Where are the electrons of W⁹⁺?

The tungsten ion W⁹⁺ has 65 electrons and a fixed nucleus, with H = Σᵢ(−½∇ᵢ² − 74/rᵢ) + W (continuum, nonrelativistic, atomic units), where W sums 1/rᵢⱼ over 2080 pairs. Let n count the electrons within R of the nucleus. Bound ⟨n⟩ in an exact ground state, of energy E, for R = 0.027, 0.096, 0.27, 0.53 and 1.5 bohr.

Bounds are rounded outwards (lower ones down, upper ones up). The gap and percentages come from the printed numbers.

The Hartree–Fock determinant [Kr] 4d¹⁰ 4f¹⁴ 5s² 5p³ ⁴S° gives E ≤ −15265. So for any number t, a lower bound L on H + tn gives, in the ground state, t⟨n⟩ ≥ L − E ≥ L + 15265. Smearing the 65 electrons to Gaussians of width s lowers their repulsion, and their difference from a screening charge (charges q shaped like exp(−r²/a²)) has a positive Coulomb energy. Dropping that square gives Onsager's inequality W ≥ Σᵢu(rᵢ) − D, with u(r) = maxₛ[Σq erf(r/√(a² + s²))/r − 1/(√(2π)s)] and D = ΣΣqq′/√(π(a² + a′²)). That leaves independent electrons, whose lowest levels we add up. At t = 0, (q, a) = (2.2, 0.022), (8.4, 0.071), (18.9, 0.19), (34.3, 0.51) gives D ≤ 5705.85 (the unrounded sum of self-energies near 87.8, 396, 750, 920 and cross terms near 281, 245, 167, 883, 631, 1344). At a few radii, with one term for each Gaussian and the smeared electron's self-energy last, adding the terms as rounded:

r | best s | u(r) | screened charge 74 − ru
0.01 | 0.014 | 91 + 130 + 112 + 76 − 28 = 381 | 70.2
0.03 | 0.019 | 63 + 122 + 111 + 76 − 21 = 351 | 63.5
0.1 | 0.039 | 22.0 + 77.2 + 100.9 + 74.7 − 10.2 = 264.6 | 47.5
0.3 | 0.092 | 7.3 + 28.0 + 60.2 + 67.1 − 4.3 = 158.3 | 26.5
1 | 0.32 | 2.20 + 8.40 + 18.90 + 33.65 − 1.25 = 61.90 | 12.1
3 | 1.3 | 0.73 + 2.80 + 6.29 + 11.41 − 0.31 = 20.92 | 11.2

Lower bounds on the filled levels of −½∇² − 74/r + u are 1s² −2373.10, 2s² −399.30, 2p⁶ −384.61, 3s² −97.02, 3p⁶ −89.92, 3d¹⁰ −76.32, 4s² −24.87, 4p⁶ −21.80, 4d¹⁰ −16.08, 4f¹⁴ −8.45, 5s² −8.42, 5p³ −7.40, so E ≥ −9847.90 − 5705.85 ≥ −15554. That gap, 289 or 1.9% of the upper bound's size, gets divided by t, so t can't be small, while a large t distorts the atom.

The term tn is a barrier of radius R for t > 0, which bounds the count from below, and a well for t < 0, which bounds it from above. The screening is refitted each time. The table has the best t tried from a round series, and, if that gives information, a smaller and a larger one.

R | t | L | count
0.027 | 700 | −14256 | ≥ 1.4
0.027 | 1500 | −12986 | ≥ 1.5
0.027 | 3000 | −11410 | ≥ 1.2
0.027 | −500 | −16590 | ≤ 2.7
0.027 | −1000 | −17730 | ≤ 2.5
0.027 | −2000 | −20447 | ≤ 2.6
0.096 | 150 | −14138 | ≥ 7.5
0.096 | 300 | −12926 | ≥ 7.7
0.096 | 700 | −10977 | ≥ 6.1
0.096 | −100 | −16614 | ≤ 13.5
0.096 | −200 | −17788 | ≤ 12.7
0.096 | −500 | −22126 | ≤ 13.8
0.27 | 30 | −14733 | ≥ 17.7
0.27 | 70 | −13727 | ≥ 21.9
0.27 | 150 | −12239 | ≥ 20.1
0.27 | −30 | −16439 | ≤ 39.2
0.27 | −70 | −17773 | ≤ 35.9
0.27 | −150 | −20992 | ≤ 38.2
0.53 | 20 | −14701 | ≥ 28.2
0.53 | 50 | −13692 | ≥ 31.4
0.53 | 100 | −12231 | ≥ 30.3
0.53 | −20 | −16578 | ≤ 65.7 (no information)
0.53 | −50 | −18262 | ≤ 60.0
0.53 | −100 | −21374 | ≤ 61.1
1.5 | 15 | −14669 | ≥ 39.7
1.5 | 30 | −13950 | ≥ 43.8
1.5 | 70 | −12526 | ≥ 39.1
1.5 | −700 | −61047 | ≤ 65.5 (no information)

For the barrier of height 50 and radius 0.53, (q, a) = (1.5, 0.019), (5.8, 0.055), (17.5, 0.15), (39.8, 0.76) gives D ≤ 4463.71 and, per electron, the lower bounds 1s² −2359.50, 2s² −383.22, 2p⁶ −368.98, 3s² −75.83, 3p⁶ −69.18, 3d¹⁰ −56.67, 4s² −18.87, 4p⁶ −16.65, 4d¹⁰ −12.53, 4f¹⁴ −7.25, 5s² −6.67, 5p³ −5.85, so H + tn ≥ −9228.09 − 4463.71 ≥ −13692. Hence ⟨n⟩ ≥ (−13692 + 15265)/50 ≥ 31.4. Keeping the screening of t = 0 would give only 27.2.

For the well of depth 50 and radius 0.53, (q, a) = (2.7, 0.024), (10.3, 0.082), (16.3, 0.22), (35.2, 0.37) gives D ≤ 6726.37 and, per electron, the lower bounds 1s² −2397.05, 2s² −424.94, 2p⁶ −409.93, 3s² −126.94, 3p⁶ −119.48, 3d¹⁰ −104.92, 4s² −52.96, 4p⁶ −49.79, 4d¹⁰ −44.13, 4f¹⁴ −37.48, 5s² −8.95, 5p³ −7.80, so H + tn ≥ −11535.50 − 6726.37 ≥ −18262. Hence ⟨n⟩ ≤ (−18262 + 15265)/(−50) ≤ 60.0. Keeping the screening of t = 0 would give only 62.1.

Taking the best rows, and that the count lies between 0 and 65:

R | subshells with ⟨r⟩ < R | determinant's count | certified count | enclosed charge 74 − ⟨n⟩
0.027 | 1s | 2.0 | 1.5 to 2.5 | 71.5 to 72.5
0.096 | 1s 2s 2p | 10.0 | 7.7 to 12.7 | 61.3 to 66.3
0.27 | 1s 2s 2p 3s 3p 3d | 27.9 | 21.9 to 35.9 | 38.1 to 52.1
0.53 | 1s 2s 2p 3s 3p 3d 4s 4p 4d | 46.2 | 31.4 to 60.0 | 14.0 to 42.6
1.5 | 1s 2s 2p 3s 3p 3d 4s 4p 4d 4f 5s 5p | 64.1 | 43.8 to 65.0 | 9.0 to 30.2

The intervals span 50%, 50%, 50%, 62% and 33% of the determinant's counts. On average at most 21.2 electrons lie beyond 1.5 bohr.